A strict-correlation bound on the ground state of three electrons hopping on 7 sites of a body-centred cubic lattice

A finite lattice model has three spin-polarized electrons, at most one per site. With coordinates in units of 1/√3, the sites are A (1,1,0), B (2,0,1), C (2,2,1), D (1,1,2), E (0,0,3), F (2,0,3), G (0,2,3). The softened Coulomb pair energy 200/√(r² + 1) is rounded to w = 141, 131, 104, 93, 89 at squared distances r² = 1, 4/3, 8/3, 11/3, 4. With n_i counting the particles on site i, the Hamiltonian is Ĥ = T + W, where W is the total repulsion and T hops with amplitude −t = −50 along the bonds AB, AC, BD, CD, DE, DF, DG. E₀ is its lowest eigenvalue.

Bounds are rounded outwards (lower ones down, upper ones up). Gaps come from the printed numbers.

The pair energies are
    B   C   D   E   F   G
A 141 141 131  93  93  93
B     131 141 104 131  89
C         141  89 104 104
D             141 141 141
E                 131 131
F                     104

Upper bounds. Without hopping, the best configuration (list of occupied sites) is AFG, with repulsion 93 + 93 + 104 = 290, so E₀ ≤ 290. A trial vector from diagonalizing 35 states gives E₀ ≤ 165.63, with ⟨n⟩ = A 0.56, B 0.21, C 0.24, D 0.34, E 0.17, F 0.63, G 0.86 (rounding makes them total 3.01). Gaps are relative to the 124.37 that hopping gains.

Lower bounds. For any potential u, Ĥ = (T + Σ u_i n_i) + (W − Σ u_i n_i). The first part describes free fermions, and is at least the sum of its lowest filled levels, which are rounded down here. The second is classical, and is at least its minimum over the 35 configurations.
1. Take u = 0. The filled levels sum to −122.48 − 50.00 + 0.00 = −172.48. The classical minimum is 290, at AFG. So E₀ ≥ 117.52 (gap 39%).
2. Take the mean field of the trial occupations, Σ_{j≠i} w_ij ⟨n_j⟩, rounded and shifted: u = (31, 104, 94, 140, 107, 33, 0). The filled levels sum to −41.34 − 8.16 + 21.47 = −28.03. The classical minimum is 324 − 305 = 19, at BCE. So E₀ ≥ −9.03 (gap 140%).
3. Maximize over u, which is Kohn–Sham theory with the strictly correlated functional, and round: u = (0, 25.5, 22, 72.5, 19.5, 17, 16). The filled levels sum to −88.39 − 31.64 + 16.46 = −103.57. The classical minimum is 290 − 33 = 257, at AFG (tied with BCE, BDG, CDE and CFG). So E₀ ≥ 153.43 (gap 9.8%).

Before u is rounded, mixtures of the free ground states and of the classical minima share one density, A 0.58, B 0.21, C 0.23, D 0.37, E 0.21, F 0.60, G 0.79 (uncertified; rounding makes them total 2.99). The determinant of the filled levels is itself a trial state, with energy at most 167.3. The gap of 12.20 has two sources: the trial vector lies 1.32 above step 3's sum of levels and 10.88 above its classical minimum. Eight of the vector's likeliest configurations are
configuration | repulsion W | Σu | W − Σu above its minimum | probability
AFG | 93 + 93 + 104 = 290 | 33 | 0 | 0.257
CFG | 104 + 104 + 104 = 312 | 55 | 0 | 0.120
ADG | 131 + 93 + 141 = 365 | 88.5 | 19.5 | 0.119
BFG | 131 + 89 + 104 = 324 | 58.5 | 8.5 | 0.097
ADF | 131 + 93 + 141 = 365 | 89.5 | 18.5 | 0.066
AEG | 93 + 93 + 131 = 317 | 35.5 | 24.5 | 0.066
BDG | 141 + 89 + 141 = 371 | 114 | 0 | 0.041
CDG | 141 + 104 + 141 = 386 | 110.5 | 18.5 | 0.039

Changing the hopping, with u optimized anew and each gap relative to that hopping's gain:
t | E₀ ≥, with u = 0 | E₀ ≥, best u | E₀ ≤ | gap
3 | 279.6 | 288.910 | 289.097 | 21%
8 | 262.4 | 282.15 | 283.94 | 30%
30 | 186.5 | 219.66 | 229.82 | 17%
50 | 117.5 | 153.43 | 165.63 | 9.8%
80 | 14.0 | 51.61 | 64.76 | 5.8%
300 | −744.9 | −705.14 | −691.10 | 1.4%